A random-field ferromagnet on the Shastry–Sutherland lattice, repeating every 24 sites

The infinite Shastry–Sutherland lattice has sites (1,−2), (−2,−1), (2,1), (−1,2), repeated with periods (6,0) and (0,6), with metric R² = x² + y². Spins σ = ±1 have H = −Σ J σσ′ − Σ η σ, with bonds on the pairs at R² = 8 and those at 10. The couplings have periods (18,0) and (0,12). A cell's sites are a (1,−2), b (7,−2), c (13,−2), d (−2,−1), e (4,−1), f (10,−1), g (2,1), h (8,1), i (14,1), j (−1,2), k (5,2), l (11,2), m (1,4), n (7,4), o (13,4), p (−2,5), q (4,5), r (10,5), s (2,7), t (8,7), u (14,7), v (−1,8), w (5,8), x (11,8). Two letters name a bond, which may cross into the next cell. Unless listed, J = 1 and η = 0.

Sample 1: η = −1 on g; η = 1 on i, p; η = −2 on f, r; η = 2 on q; η = −3 on b; η = 3 on n, o; η = 4 on a, l, s; η = −5 on e, j; η = 5 on h.
Sample 2: η = −1 on d, j, p; η = 1 on v; η = −4 on n; η = 5 on r.
Sample 3: η = −1 on n; η = 1 on q; η = −2 on s, x; η = 2 on r; η = −3 on o; η = 3 on h, m; η = 4 on f, l; η = −5 on p; η = 5 on e.
Sample 4: η = −1 on s; η = 1 on h, r, w; η = −2 on j, l, q; η = 2 on m; η = −3 on f; η = 3 on k, v; η = −4 on p, u; η = 4 on b; η = −5 on i.

Bound each sample's ground-state energy per cell, E₀, over all configurations of the infinite lattice.

Per cell, E = −S + 2W, where S is the sum of the strengths |J| and |η|, and W is that sum over the broken (positive) terms. A path of bonds between opposite fields, written [a…b], must break a bond or an end's field. If such paths are weighted so that those through each term add to at most its strength, their total weight is at most W. Those tried here repeat no letter and have at most 6 terms.

Sample 1 has S = 105. Its shortest candidates have 3 terms ([ae], [ag], [bh], [fh], [fl], [ij], [jp], [lr], [nr], [or]), and the best weights give W ≥ 9. Breaking ae, ag, bh, fh, fl, ij, jp, r in every cell (a single letter is a field) would pay for these, but gives [adj] no break. Allowing up to 4, 5 terms (61, 246 candidates) gives 17, 18.
The certificate puts weight 1 on [ae], [fl], [jp], [lr], [or], [age], [adj], [bws], [btn], [bfh], [ewq], [ekn], [ebh], [fci], [gms], [jmq], [jil], [hkgj]. So E₀ ≥ −105 + 2·18 = −69.
Setting σ = +1 on the whole cell breaks b, e, f, g, j, r, so W = 18 and E₀ = −69. The shortest paths proved 50% of W.

Sample 2 has S = 73. Its shortest candidates have 3 terms ([dv], [nr], [pv]), and the best weights give W ≥ 2. Breaking nr, v in every cell would pay for these, but gives [ntr] no break. Allowing up to 4, 5 terms (9, 33 candidates) gives 4, 6.
The certificate puts weight 1 on [dv], [nr], [ntr], [jpor], [nhlr], [puxr]. So E₀ ≥ −73 + 2·6 = −61.
Setting σ = +1 only on r breaks lr, nr, or, rt, rx, v, so W = 6 and E₀ = −61. The shortest paths proved 33% of W.

Sample 3 has S = 95. Its shortest candidates have 3 terms ([fx], [hn], [lo], [mp], [ms], [nq], [nr], [or], [qs], [rx]), and the best weights give W ≥ 8. Breaking fx, lo, mp, ms, or, qs, rx, n in every cell would pay for these, but gives [eas] no break. Allowing up to 4, 5 terms (38, 144 candidates) gives 10, 13.
The certificate puts weight 1 on [fx], [hn], [lo], [ms], [mp], [qs], [lio], [mjp], [rtx], [eavp], [fcuo], [lrop], [puxr]. So E₀ ≥ −95 + 2·13 = −69.
Setting σ = +1 on the whole cell breaks n, o, p, s, x, so W = 13 and E₀ = −69. The shortest paths proved 62% of W.

Sample 4 has S = 98. Its shortest candidates have 3 terms ([bf], [fh], [hl], [jm], [kq], [lr], [mp], [mq], [ms], [pv], [qw], [sv], [sw], [uv]), and the best weights give W ≥ 10. Breaking bf, lr, pv, uv, h, m, q, s in every cell would pay for these, but gives [bhf] no break. Allowing up to 4, 5 terms (56, 215 candidates) gives 13, 15.
The certificate puts weight 1 on [bf], [fh], [jm], [kq], [mp], [pv], [qw], [uv], [bws], [bhl], [idv], [jgk], [por], [btxf], [knrl]. So E₀ ≥ −98 + 2·15 = −68.
Setting σ = −1 on the whole cell breaks b, h, k, m, r, v, w, so W = 15 and E₀ = −68. The shortest paths proved 67% of W.

All this took 0.2 s, with the cell's paths already listed.